Free energy of the spin-½ anisotropic XY antiferromagnet in a field on the Shastry–Sutherland lattice at T = 5

The infinite Shastry–Sutherland lattice has sites A, B, C and D in each cell (x,y). The bonds are A–B, A–B(−1,0), A–C, A–C(0,−1), A–D(−1,−1), B–C, B–D, B–D(0,−1), C–D, C–D(−1,0) and their translates, where a bare letter means cell 0. Each site has Pauli matrices X, Y, Z, and H is the sum of 2 XᵢXⱼ + YᵢYⱼ over bonds and −Zᵢ over sites. Bound f = −T ln tr e^(−H/T) per site.

Bounds are rounded outwards (lower ones down, upper ones up). Gaps and their scale Δ come from the printed numbers, and Δ is rounded up.

Cover the lattice with copies of a tile of N sites. The product of their Gibbs states gives Nf ≤ −T ln tr e^(−H_tile/T) + ⟨cut bonds⟩ (Gibbs–Bogoliubov). For a lower bound, put bonds related by H's symmetries in one class, and divide each coupling in the tile by the share of its class that the tiles keep. H is then the mean of that tiling's symmetric images, and as f is concave in H, Nf is at least the scaled tile's free energy.

The tile 1 = A, 2 = B, 3 = C, 4 = D has these levels.
even number of ↓: the characteristic polynomial has the factor E⁵ − 3E⁴ − 98E³ + 6E² + 1233E + 45, and the levels are −7.353, −4.205, −3 (×2), −0.037, 3, 3.639, 10.955
odd number of ↓: the characteristic polynomial has the factor E⁴ − 6E³ − 80E² + 222E + 887, and the levels are −7.134, −5, −2.421, −√5, −1, √5, 4.755, 10.800
With them unrounded, the trace is e^(1.47) + e^(1.43) + e^(1) + e^(0.84) + 2e^(3/5) + … ≈ 24.898, and the cut bonds average zero, so f ≤ −4.0184. Scaling 1–2, 1–3, 2–3, 2–4, 3–4 by 2 makes the trace e^(2.92) + e^(2.56) + e^(8/5) + e^(1.26) + 2e^(6/5) + … ≈ 55.65, so f ≥ −5.0239.

These are the bounds from the most compact tiles found, with times that leave out that search.
N | bonds kept | f ≥ | f ≤ | time
4 | 5 of 10 | −5.0239 | −4.0184 | 0.01 s
8 | 12 of 20 | −4.8861 | −4.1372 | 0.04 s

Now order the sites by y, then x, then letter. Give each a shield, a few earlier sites, and let h be its bonds to earlier sites plus its field. By strong subadditivity, f is at least the mean over sites of ⟨h⟩ − T[S(site and shield) − S(shield)]. Each term alone is at least −T ln λmax(R), where R is e^(−h/T) traced over the site.
A has the earlier neighbours B(−1,0), C(0,−1), D(−1,−1), and R has eigenvalues 2.236 (×2), 2.258 (×2), 2.472, 2.525, 3.848, 3.857. Its shield then grows by D(−1,0).
B has the earlier neighbours A, D(0,−1), and R has eigenvalues 2.040, 2.211, 2.729, 2.900. Its shield then grows by D(−1,0), C(1,−1).
C has the earlier neighbours B, A, D(−1,0), and R has eigenvalues 2.236 (×2), 2.258 (×2), 2.472, 2.525, 3.848, 3.857. Its shield then grows by D(1,−1).
D has the earlier neighbours C, B, and R has eigenvalues 2.040, 2.211, 2.729, 2.900. Its shield then grows by D(1,−1), D(−1,0).
So −(5/4) ln(3.857 × 2.900 × 3.857 × 2.900) gives f ≥ −6.04. The Markov entropy decomposition instead minimizes that mean over density matrices that agree wherever their images under H's symmetries overlap, with shields grown to k sites. Its gap to the best tiling's f ≤ −4.1372 is given relative to Δ = 1.07, the most that the best lower bound lets f lie below −T ln 2.
k | unknown averages | f ≥ | gap/Δ | time
2 | 80 | −4.6941 | 52% | 0.3 s
3 | 164 | −4.6648 | 49% | 0.4 s
4 | 819 | −4.5316 | 37% | 2 s

These are some uncertified averages in the density matrices that attain those bounds, with a dash where none of them holds the sites.
average | k = 2 | k = 3 | k = 4
⟨XX⟩ on A, B | −0.412 | −0.398 | −0.344
⟨YY⟩ on A, B | −0.127 | −0.130 | −0.137
⟨XX⟩ on A, D(−1,−1) | 0.035 | 0.011 | −0.030
⟨YY⟩ on A, D(−1,−1) | −0.103 | −0.099 | −0.089
⟨Z⟩ on A | 0.137 | 0.139 | 0.143
⟨XX⟩ on B(−1,0), C(0,−1) | 0.875 | 0.867 | 0.311
⟨XX⟩ on B, D(−1,0) | −0.371 | −0.241 | −0.099
⟨XX⟩ on A, D(0,−1) | 0.862 | 0.664 | 0.356
⟨XX⟩ on D(0,−1), D(−1,0) | – | 0.388 | 0.227

With translations as the only lattice symmetry, k = 3 gives −4.6858. For comparison, the high-temperature series −T ln 2 − (27/4)T⁻¹ + 9T⁻² + (139/24)T⁻³ is no bound. It is set beside the bounds on f here.
T | k = 3 ≥ | tiles ≤ | series
20 | −14.246 | −14.063 | −14.177
10 | −7.636 | −7.310 | −7.511
5 | −4.665 | −4.137 | −4.409
5/2 | −3.561 | −2.815 | −2.622
5/4 | −3.334 | −2.404 | 2.459